Exactly solvable pieces for the spin-1 Heisenberg model on the square lattice with third-neighbour bonds, J = (1, −1)

Spins 1 sit on the infinite square lattice with third-neighbour bonds. Its 2D cell has one site (A), and A(1,0) is A shifted by (1,0) cells. Each cell's four bonds form two symmetry classes:
class 1, J₁ = 1: A–A(1,0), A–A(0,1) (first neighbours, making a connected net)
class 2, J₂ = −1: A–A(2,0), A–A(0,2) (third neighbours, making separate nets)
H = Σ J Sᵢ·Sⱼ counts each bond once, with ħ = 1. Bound the ground-state energy per site, e.

Decimal bounds are rounded outwards (lower ones down, upper ones up). Gaps and percentages come from the printed numbers.

Let cₖ be the mean of ⟨S·S⟩ over class k. The classes have 2 and 2 bonds per site, so e = 2c₁ − 2c₂. An operator inequality on a small piece, averaged over its symmetry copies, constrains c₁ and c₂ in any state. Minimizing e under such constraints gives a lower bound. A piece's sites are numbered as listed, and a sum of spins shares its letter with its quantum number.

Single bonds allow −2 ≤ c₁, c₂ ≤ 1, so e ≥ −6, with the optimum c = (−2, 1).

Stars.
(a) On the four-arm star {A, A(1,0), A(−1,0), A(0,1), A(0,−1)}, K = S₂+S₃+S₄+S₅ and T = S₁+K give S₁·K = (1/2)T(T+1) − (1/2)K(K+1) − 1, with minimum −5 at (K, T) = (4, 3) (next −4 at (3, 2), then −3 at (2, 1)). Its four bonds of class 1 give 4c₁ ≥ −5, which the last optimum's −8 violates.
By c₂ ≤ 1 and (a), e = 2(−c₂) + (1/2)(4c₁) ≥ −2 − 5/2 = −9/2, now at c = (−5/4, 1).

Simplices gain nothing, as c = (−5/4, 1) still satisfies the one inequality kept for these pieces: 2c₁ + c₂ ≥ −3, from equal weights on the triangle {A, A(1,0), A(−1,0)}.

Complete multipartite pieces.
(b) On the square {A, A(1,1), A(1,0), A(0,1)} (opposite corners first), K = S₁+S₂, L = S₃+S₄ and T = K+L give K·L = (1/2)T(T+1) − (1/2)L(L+1) − (1/2)K(K+1), with minimum −6 at (K, L, T) = (2, 2, 0) (next −5 at (2, 2, 1)). Its four bonds of class 1 give 4c₁ ≥ −6, which the last optimum's −5 satisfies.
They gain nothing, as c = (−5/4, 1) still satisfies all 3 inequalities kept for these pieces. The others are 2c₁ + 2c₂ ≥ −6, from equal weights on the square {A, A(1,0), A(−1,0), A(2,0)} (opposite corners first); and 4c₂ ≥ −6, from equal weights on the square {A, A(2,2), A(2,0), A(0,2)} (opposite corners first).

Pieces with weighted inner bonds.
(c) On the bow tie {A, A(1,0), A(−1,0), A(0,1), A(0,−1)}, K = S₂+S₃, L = S₄+S₅, M = K+L and T = S₁+M give 2S₁·M + S₄·S₅ + S₂·S₃ = T(T+1) − M(M+1) + (1/2)L(L+1) + (1/2)K(K+1) − 6, with minimum −8 at (K, L, M, T) = (1, 1, 2, 1), (1, 2, 3, 2) and (2, 2, 4, 3) (next −7 at (0, 1, 1, 0) and (0, 2, 2, 1)), up to swapping like groups of sites. Its bonds 1–2, 1–3, 1–4, 1–5 (class 1) and 2–3, 4–5 (class 2), counted with their weights, give 8c₁ + 2c₂ ≥ −8, which the last optimum's −8 just meets.
They gain nothing, as c = (−5/4, 1) still satisfies all 36 inequalities kept for these pieces. The others aren't listed here.

Trial states give upper bounds.
Put A up, reversing with each step along the first or second axis. Then 2 of 2 and 0 of 2 bonds are antiparallel, so c = (−1, 1) and e ≤ −4.
On each antiparallel bond, with i up and j down, now apply exp(−2iθ SˣᵢSʸⱼ), and write s = sin θ, u = cos θ. These gates commute, and a partner of spin S shortens a site's mean spin by u^(2S). Summing 2S over a site's partners gives m = 8. With g = uᵐ⁻¹, a gated bond's ⟨S·S⟩ is multiplied by gᵢgⱼ + s(gᵢ + gⱼ), and any other's by u^(2S) for each partner that its ends don't share:
  c₁ = −u¹⁴ − 2su⁷
  c₂ = u¹²
At s = 0.07, c ≈ (−1.10381, 0.97096) and e ≤ −4.1495.

Each row keeps the pieces above it, except in the last column. Gaps run from the exact fractions above to the −4.1495 of the gated state, relative to its magnitude.
pieces added | inequalities kept for these pieces (the strongest for each left side) | e ≥ | gap | e ≥ from these and single bonds
single bonds | 4 | −6.0000 | 45% | −6.0000
stars | 7 | −4.5000 | 8.4% | −4.5000
simplices | 1 | −4.5000 | 8.4% | −6.0000
complete multipartite pieces | 3 | −4.5000 | 8.4% | −5.0000
pieces with weighted inner bonds | 36 | −4.5000 | 8.4% | −4.5000
The last column also rests on:
  for complete multipartite pieces, e = 2(−c₂) + (1/2)(4c₁) ≥ −2 − 3 = −5
  for pieces with weighted inner bonds, e = (5/2)(−c₂) + (1/4)(8c₁ + 2c₂) ≥ −5/2 − 2 = −9/2
Of the inequalities kept in all rows together, 41 aren't printed above, as no bound in the table needs them.

So −4.5000 ≤ e ≤ −4.1495. The gated state leaves slack 0.0290 in c₂ ≤ 1 and 0.5848 in (a). Multiplied by 2 and 1/2, that is 17% and 83% of the gap of 0.3505. With e ≤ −4.1495, single bonds and the lettered inequalities force −1.250 ≤ c₁ ≤ −1.074; c₂ ≥ 0.859. Separable pairs have c₁ ≥ −1, so there are entangled bonds in class 1.